Weighted clusters for the SU(4) Heisenberg model on a bond-depleted simple cubic lattice, J = (1, 1, 1, 1)

SU(4) spins, each with four colours, sit on an infinite simple cubic lattice with 1/3 of its bonds removed. Its 3D cell has four sites (A1, A2, B1, B2), and A1(1,0,0) is A1 shifted by (1,0,0) cells. Each cell's eight bonds form four symmetry classes:
class 1, J₁ = 1: A1–A1(1,0,0), A2–A2(1,0,0) (making chains)
class 2, J₂ = 1: B1–B2, B1–B2(0,−1,0) (making chains)
class 3, J₃ = 1: A1–A2, A1–A2(0,1,0) (making chains)
class 4, J₄ = 1: A1–B2(0,0,1), A2–B1 (making dimers)
H = Σ J Pᵢⱼ counts each bond once. Pᵢⱼ swaps two sites' colours. Bound the ground-state energy per site, e.

Bounds are rounded outwards (lower ones down, upper ones up). Gaps and percentages come from the printed numbers.

Let p₁, p₂, p₃, p₄ be the means of ⟨P⟩ over each class. Then e = 0.5 p₁ + 0.5 p₂ + 0.5 p₃ + 0.5 p₄. The contents of Young diagrams with at most four rows show p₂ ≥ −1 on a bond, p₄ ≥ −1 on a bond and 2p₁ + 2p₃ + p₄ ≥ −3 on a five-arm star (A1, A2, A1(1,0,0), A1(−1,0,0), A2(0,1,0), B2(0,0,1)). Multiplying by 0.5, 0.25 and 0.25 and summing gives e ≥ −1.5000.

Any state bounds e from above. These repeat a unit along the given cell vectors, perhaps with commuting or disjoint gates on top, so that interval arithmetic can evaluate them on the infinite lattice.
optimized unit | repeated by | e ≤
eight unentangled spins | (2,0,0) (0,1,0) (0,0,1) | 10⁻⁶
two 8-site clusters | (2,1,−1) (1,0,1) (1,−1,0) | −0.6730
two 8-site clusters joined by eight 2-site gates | (2,1,−1) (1,0,1) (1,−1,0) | −0.7565

For Anderson's cluster bound, spread one cell's total couplings, 2 for p₁, 2 for p₂, 2 for p₃ and 2 for p₄, over the matching terms in a cluster, to make an operator W. Averaged over its symmetry copies, ⟨W⟩ = 4e in the ground state, so e ≥ λ/4 for its lowest eigenvalue λ. The weights can be tuned, and other terms added with weights that cancel over equivalent places, since neither changes that average. These are two of 8 clusters tried with tuned weights, each the best trade-off of bound and simplicity in its size range:
I, A1 with its five neighbours and three further sites: A1, B2(0,0,1), A2, A2(0,1,0), B1, B1(0,1,0), B2, A1(1,0,0), A1(−1,0,0)
II, A1 with its five neighbours and four further sites: A1, B2(0,0,1), A1(1,0,0), A1(−1,0,0), A2, A2(0,1,0), B1, B1(0,1,0), B1(0,0,1), B1(0,1,1)

The table has certified lower bounds on e, with the number of free weights in brackets. The gap is from a row's best bound to the best trial state's energy, relative to 1.2565, that state's depth below the infinite-temperature energy 0.5.
cluster | sites | bonds by class | equal weights | tuned weights | added pair terms | gap | seconds
I | 9 | 2+2+2+3 | −1.4474 | −1.4134 (1) | −1.4119 (2) | 52% | 0.9
II | 10 | 2+2+2+3 | −1.4656 | −1.2828 (1) | −1.2828 (3) | 42% | 4
On II, tuned weights close 26% of the gap from −1.4656 and added pair terms none.

Number the sites of II from 1 to 10. Each row's terms share its weight evenly.
for | terms | equal weight | mean in a ground state of that W | tuned weight
p₁ | 1–3, 1–4 | 2 | −0.943 | 2
p₂ | 2–9, 2–10 | 2 | −0.988 | 2
p₃ | 1–5, 1–6 | 2 | −0.430 | 2
p₄ | 1–2 | 2/3 | 0.013 | 2
p₄ | 5–7, 6–8 | 4/3 | −0.863 | 0
Equal weights let p₄ be −0.863 on 5–7 but 0.013 on the equivalent 1–2. Tuning gives these two terms the weights 0 and 2.0, and both means become −0.373 in a mixture of the tuned W's lowest states. For the Young diagrams [3,3,2,2], [3,3,3,1], [4,2,2,2], [4,3,2,1], [5,2,2,1], W's lowest levels are −5.1310, −5.1310, −5.1310, −5.1310, −5.1310, and no other sector goes below the least of them. With these rounded weights, interval Cholesky factorization proves W ≥ −5.1310, so e ≥ −1.2828.

So −1.2828 ≤ e ≤ −0.7565, which is 0.7565 to 1.2828 below the unentangled state's 0.
uncertified mean | optimum of cluster II | best trial state | difference × coefficient in e
p₁ | −0.8095 | −0.2490 | 0.2803
p₂ | −0.9096 | −0.6838 | 0.1129
p₃ | −0.4730 | −0.4284 | 0.0223
p₄ | −0.3734 | −0.1518 | 0.1108
The last column adds up to 0.5263, which is cluster II's gap.

Retuning cluster I, without added terms, at other values of J₂ gives these bounds, beside its uncertified means:
J₂ | e ≥ | p₁ | p₂ | p₃ | p₄
0.25 | −1.0791 | −0.86 | −0.83 | −0.17 | −0.92
0.5 | −1.1862 | −0.88 | −0.88 | −0.17 | −0.88
0.75 | −1.2979 | −0.90 | −0.91 | −0.18 | −0.84
1.25 | −1.5315 | −0.93 | −0.95 | −0.19 | −0.76
1.5 | −1.6514 | −0.94 | −0.96 | −0.20 | −0.72
2 | −1.8945 | −0.95 | −0.98 | −0.21 | −0.68
Used as a trial state at another J₂, the original ground state has energy e + (0.5 p₂)(J₂ − 1), which can't be below that row's bound. Since e ≤ −0.7565, J₂ = 0.25 gives p₂ ≤ (−1.0791 + 0.7565)/(−0.375) ≤ 0.861.